Lower bounds from spin-reflection positivity for a C₁₂H₁₀ non-Kekulé diradical with two squares in the Hubbard model

The molecule is C₁₂H₁₀, with the SMILES [CH2]C(=C)C1=CC(C2=CC([CH2])=C2)=C1. Its 12 carbons, numbered in that order, have one π orbital each, and the 13 bonds are 1–2–3, 4–5–…–10, 2–4, 4–12, 6–12, 7–11 and 9–11. The Hamiltonian is H = −t Σ hᵢⱼ + U Σ nᵢ↑nᵢ↓, where hᵢⱼ = Σσ (c†ᵢσ cⱼσ + h.c.) hops along a bond. Here t = 1 and U = 2, so energies are in units of t.

E(M) is the lowest energy of this finite lattice model with 12 π electrons and Sᶻ = M, that is, with total spin at least M. We certify these energies and the spin gap.

Bounds are rounded outwards (lower ones down, upper ones up), unless marked ≈. Differences and percentages come from the printed numbers, and errors marked < are rounded up.

Atoms 1, 3, 4, 6, 8, 10 and 11 form one sublattice, against five in the other, and we start from half the difference, M = 1. Exchange particles and holes for the down spins, with a sign on one sublattice. A state becomes a 792×792 matrix W, indexed by the occupations a of seven up electrons and b of seven down holes. H acts as L(W) = TW + WT + D∘W, where T is the spinless hopping, ∘ multiplies entries, and D(a, b) = 14 − 2a·b. The cross term is minus a Gram matrix.

Replacing a Hermitian W by |W| can't raise that term and changes no other, so some lowest state has W₀ ⪰ 0 (Lieb). If W ≻ 0 and L(W) ⪰ eW, then E(1) tr(W₀W) = tr(W₀L(W)) ≥ e tr(W₀W). This matrix form of Barta's bound needs only 792×792 factorizations for 627,264 amplitudes. The Hückel levels are ±2.438, ±2.080, ±1.467, ±0.760 and 0 (four times). W = 1 has L(W) = 2T, so the lowest seven give e ≈ 2×(−6.745) = −13.490. The best determinant found gives −8.82798 and a converged Lanczos vector −9.29038. Errors below are measured from the latter, as shares of the correlation energy between the two, 0.46240.

The matrix exp(−βT) is a projected spin-density-wave state, and multiplying its entries by exp(−gD), a Gutzwiller factor, keeps it positive. With tr W² = 1 and δ = 10⁻⁷ added to the diagonal, the largest e and the Rayleigh quotient bracket E(1) (a dash is below −100):

β | g = 0 | g = 0.05 | g = 0.1 | g = 0.2 | g = 0.3
0.3 | [−10.9, −6.2] | [−11.1, −5.8] | [−11.2, −5.4] | [−11.5, −4.7] | [−11.8, −3.9]
0.5 | [−10.24, −7.9] | [−10.24, −7.6] | [−10.4, −7.3] | [−10.8, −6.6] | [−11.1, −5.8]
0.7 | [−28, −8.57] | [−11.2, −8.51] | [−9.96, −8.35] | [−10.26, −7.8] | [−10.7, −7.0]
1.5 | [–, −8.74] | [−43, −8.97] | [−17.0, −9.10] | [−9.88, −9.08] | [−10.10, −8.70]
3 | [–, −8.54] | [−56, −8.84] | [−28, −9.05] | [−17.6, −9.18] | [−14.8, −8.94]
10 | [–, −8.46] | [−99, −8.77] | [−74, −8.98] | [−84, −9.14] | [−91, −8.93]

The best lower bound here, at β = 1.5 and g = 0.2, errs by 128%, and the best upper bound, at β = 3 and g = 0.2, by 24%. The latter state's own lower bound is worse than that of W = 1. Lanczos vectors grown from W = 1 needn't be positive, so δ is tuned for their lower bounds.

steps | least eigenvalue of W | δ | E(1) ≥ | error | E(1) ≤ | error
4 | −0.02 | 0.03 | −10.59 | 281% | −7.808 | 321%
8 | −0.007 | 0.03 | −9.95 | 143% | −9.124 | 36%
12 | −0.007 | 0.1 | −10.92 | 352% | −9.259 | 6.8%
16 | −6×10⁻⁴ | 0.003 | −10.23 | 203% | −9.271 | 4.2%
24 | −9×10⁻⁴ | 0.01 | −10.50 | 262% | −9.2847 | 1.2%
32 | −3×10⁻⁴ | 0.001 | −9.99 | 151% | −9.28950 | 0.19%
48 | −3×10⁻⁷ | 3×10⁻⁵ | −9.314 | 5.1% | −9.29038 | <0.003%

After 116 Lanczos steps, W's eigenvalues begin 0.800, 0.347, 0.225, 0.209 and 0.166, and three of the 792 are below 10⁻⁷. With δ = 10⁻⁹ it proves −9.29039 ≤ E(1) ≤ −9.29038, in 11 s. Other sectors go the same way.

M | size of W | free electrons | E(M) ≥ | E(M) ≤ | E(M) − E(M − 1)
0 | 924 | −13.490 | −9.2904 | −9.2903 | –
1 | 792 | −13.490 | −9.2904 | −9.2903 | [−0.0001, 0.0001]
2 | 495 | −13.490 | −9.2074 | −9.2073 | [0.0829, 0.0831]
3 | 220 | −11.970 | −8.2164 | −8.2162 | [0.9909, 0.9912]
4 | 66 | −9.036 | −6.1950 | −6.1949 | [2.0212, 2.0215]
5 | 12 | −4.876 | −3.3029 | −3.3028 | [2.8920, 2.8922]
6 | 1 | 0.000 | 0.0000 | 0.0000 | [3.3028, 3.3029]

So E(1) belongs to a triplet, no state lies more than 0.0001 below it, and the lowest state of higher spin is 0.0829 to 0.0831 above it, against 0.000 for free electrons.